A band-filling lower bound for the Kondo lattice model on the chain at n = 1

Spin-½ electrons move on an infinite one-dimensional lattice. Each site i also has a localized spin ½, labelled i′. The bonds are j–(j+1). Each site has two bonds.

  H = −Σ_bonds t T_ij + Σ_sites J_K S_i·S_i′,

with T_ij = Σ_σ (c†_iσ c_jσ + h.c.), n_i = n_i↑ + n_i↓ and S_i the spin at i. Here t = 1 and J_K = 1. There is n = 1 electron per site, and e is the ground-state energy per site. How well does Pauli's principle for composite fermions bound e?

Bounds are rounded outwards (lower ones down, upper ones up). Gaps and percentages come from the printed numbers.

All sites are equivalent, so a ground state averaged over lattice symmetries and spin rotations has ⟨n_iσ⟩ = 1/2. Let F_i = (S_i′·σ)c_i, with σ the Pauli matrices, and y = S_i·S_i′. Summed over spin, c†F = 2y and F†F = (3/4)n_i − 2y. The mean anticommutators are 1 for c and 3/4 − 2⟨y⟩ for F, with no cross term, and ⟨y⟩ ≥ −3/4 makes the latter at most 9/4. For any μ and λ, H − (μ − 3λ/4)N is a quadratic form in (c, F), and each level ε of the hopping matrix gives it the block [[ε − μ, 0.25 + λ/2], [0.25 + λ/2, λ]]. Since 0 ≤ A†A ≤ {A, A†} for any sum A of these operators, the matching block of occupations lies between 0 and diag(1, 9/4). Its least energy f is the sum of the negative eigenvalues of that diagonal matrix times the form's block. They solve E² − τE + D = 0, with τ the product's trace and D its determinant. With both spins,
  e ≥ μ − 0.75λ + 2 avg f(ε),
where avg is the mean over the levels.

The band is ε = −2 cos k. Let w sum the products of t over the walks of j steps from the origin to each site. By j:
    1: 1 on (−1), (1). Σw² = 2.
    2: 2 on (0); 1 on (−2), (2). Σw² = 6.
    3: 3 on (−1), (1); 1 on (−3), (3). Σw² = 20.
    4: 6 on (0); 4 on (−2), (2); 1 on (−4), (4). Σw² = 70.
    5: 10 on (−1), (1); 5 on (−3), (3); 1 on (−5), (5). Σw² = 252.
    6: 20 on (0); 15 on (−2), (2); 6 on (−4), (4); 1 on (−6), (6). Σw² = 924.
The moment M_j = avg ε^j is (−1)^j w at the start, and M_2j = Σw². So M_2 = 2, M_4 = 6, M_6 = 20 and M_8 = 70, and odd ones vanish.

A site's |t| add up to 2, so x = ε/2 lies in [−1, 1], and any polynomial p(x) ≤ f there gives a bound. It suffices that p ≤ 0, p ≤ τ and p² − τp + D ≥ 0, which exact root isolation confirms. The mean of x^j is M_j/2^j.
  μ = −0.1, λ = 0: τ = ε + 0.1, D = −0.140625, p = −0.624x² + 0.938x − 0.441, and −0.1 + 2(−0.441 − 0.624 × 0.5) gives e ≥ −1.6060.
  μ = −0.1, λ = 0.1: τ = ε + 0.325, D = 0.225ε − 0.18, p = 0.295x⁴ − 0.068x³ − 0.978x² + 1.064x − 0.314, and −0.175 + 2(−0.314 − 0.978 × 0.5 + 0.295 × 0.375) gives e ≥ −1.5598.
  μ = −0.1, λ = 0: τ = ε + 0.1, D = −0.140625, p = −0.255x⁶ − 0.056x⁵ + 0.683x⁴ + 0.117x³ − 1.11x² + 0.891x − 0.34, and −0.1 + 2(−0.34 − 1.11 × 0.5 + 0.683 × 0.375 − 0.255 × 0.3125) gives e ≥ −1.5372.
For the last, with each entry rounded from its exact value:
ε | τ | D | roots | f | p
−2 | −1.900 | −0.141 | −1.971, 0.071 | −1.971 | −1.974
−1.5 | −1.400 | −0.141 | −1.494, 0.094 | −1.494 | −1.498
−1 | −0.900 | −0.141 | −1.036, 0.136 | −1.036 | −1.037
−0.5 | −0.400 | −0.141 | −0.625, 0.225 | −0.625 | −0.631
0 | 0.100 | −0.141 | −0.328, 0.428 | −0.328 | −0.340
0.5 | 0.600 | −0.141 | −0.180, 0.780 | −0.180 | −0.182
1 | 1.100 | −0.141 | −0.116, 1.216 | −0.116 | −0.120
1.5 | 1.600 | −0.141 | −0.084, 1.684 | −0.084 | −0.089
2 | 2.100 | −0.141 | −0.065, 2.165 | −0.065 | −0.070

Upper bounds come from trial states. Uncorrelated sites, filled at random so as to minimize just the on-site terms, have energy −0.75. A Fermi sea among frozen local spins (hardly any net spin) gives e ≤ −1.3126. Matrix-product states of bond dimension 16, 40 and 100 give e ≤ −1.3905, −1.3985 and −1.3993. A gap is the distance from a lower bound to −1.3993, relative to the energy −0.75 + 1.3993 = 0.6493 gained over the uncorrelated sites.

Higher degrees use longer walks:
highest degree allowed | μ | λ | lower bound | gap | seconds
2 | −0.1 | 0 | −1.6060 | 32% | 0.2
4 | −0.1 | 0.1 | −1.5598 | 25% | 0.2
6 | −0.1 | 0 | −1.5372 | 21% | 0.3
8 | −0.06 | 0.04 | −1.5052 | 16% | 0.3
12 | −0.05 | 0.04 | −1.5041 | 16% | 0.4
16 | −0.05 | 0.04 | −1.5039 | 16% | 0.5
24 | −0.05 | 0.04 | −1.5038 | 16% | 0.8

Bounding the two parts of H separately gives −1.2764 for the free band (at degree 24) and −0.75 for the on-site term, or −2.0264 together, a gap of 97%. The table's last row closes 83% of that. With λ = 0, which leaves out the identity for F†F, degree 24 gives −1.5275 in place of −1.5038.

Anderson's bound instead spreads one cell of H over equivalent terms of an operator h on the sites 0 1 2 3, numbered from 1, and takes its lowest level over all particle numbers. The best weights round to
  h = −0.5(T_12 + T_34)/2 − 0.5 T_23 + 0.08(S_1·S_1′ + S_4·S_4′)/2 + 0.92(S_2·S_2′ + S_3·S_3′)/2.
With 0, 1, 2, … electrons the lowest levels are about 0.00, −0.84, −1.32, −1.42, −1.500, −1.42, −1.32, −0.84, 0.00. The proved minimum gives e ≥ −1.4997.
Below, J_K varies, and new upper bounds are from mean-field states or uncorrelated sites.
J_K | separate parts | degree 24 | cluster | upper bound
0.25 | −1.4639 | −1.2978 | −1.4183 | −1.2765
0.5 | −1.6514 | −1.3443 | −1.4320 | −1.2848
1 | −2.0264 | −1.5038 | −1.4997 | −1.3993
2 | −2.7764 | −1.9840 | −1.8745 | −1.5000
4 | −4.2764 | −3.2535 | −3.1726 | −3.0000
The cluster beats the degree-24 bound at J_K = 1, 2 and 4.

Result: −1.4997 ≤ e ≤ −1.3993, a gap of 15%. The lower bound comes from the cluster, as worked above. The best mean-field energy found, −1.3126, is too high by 0.0867 to 0.1871.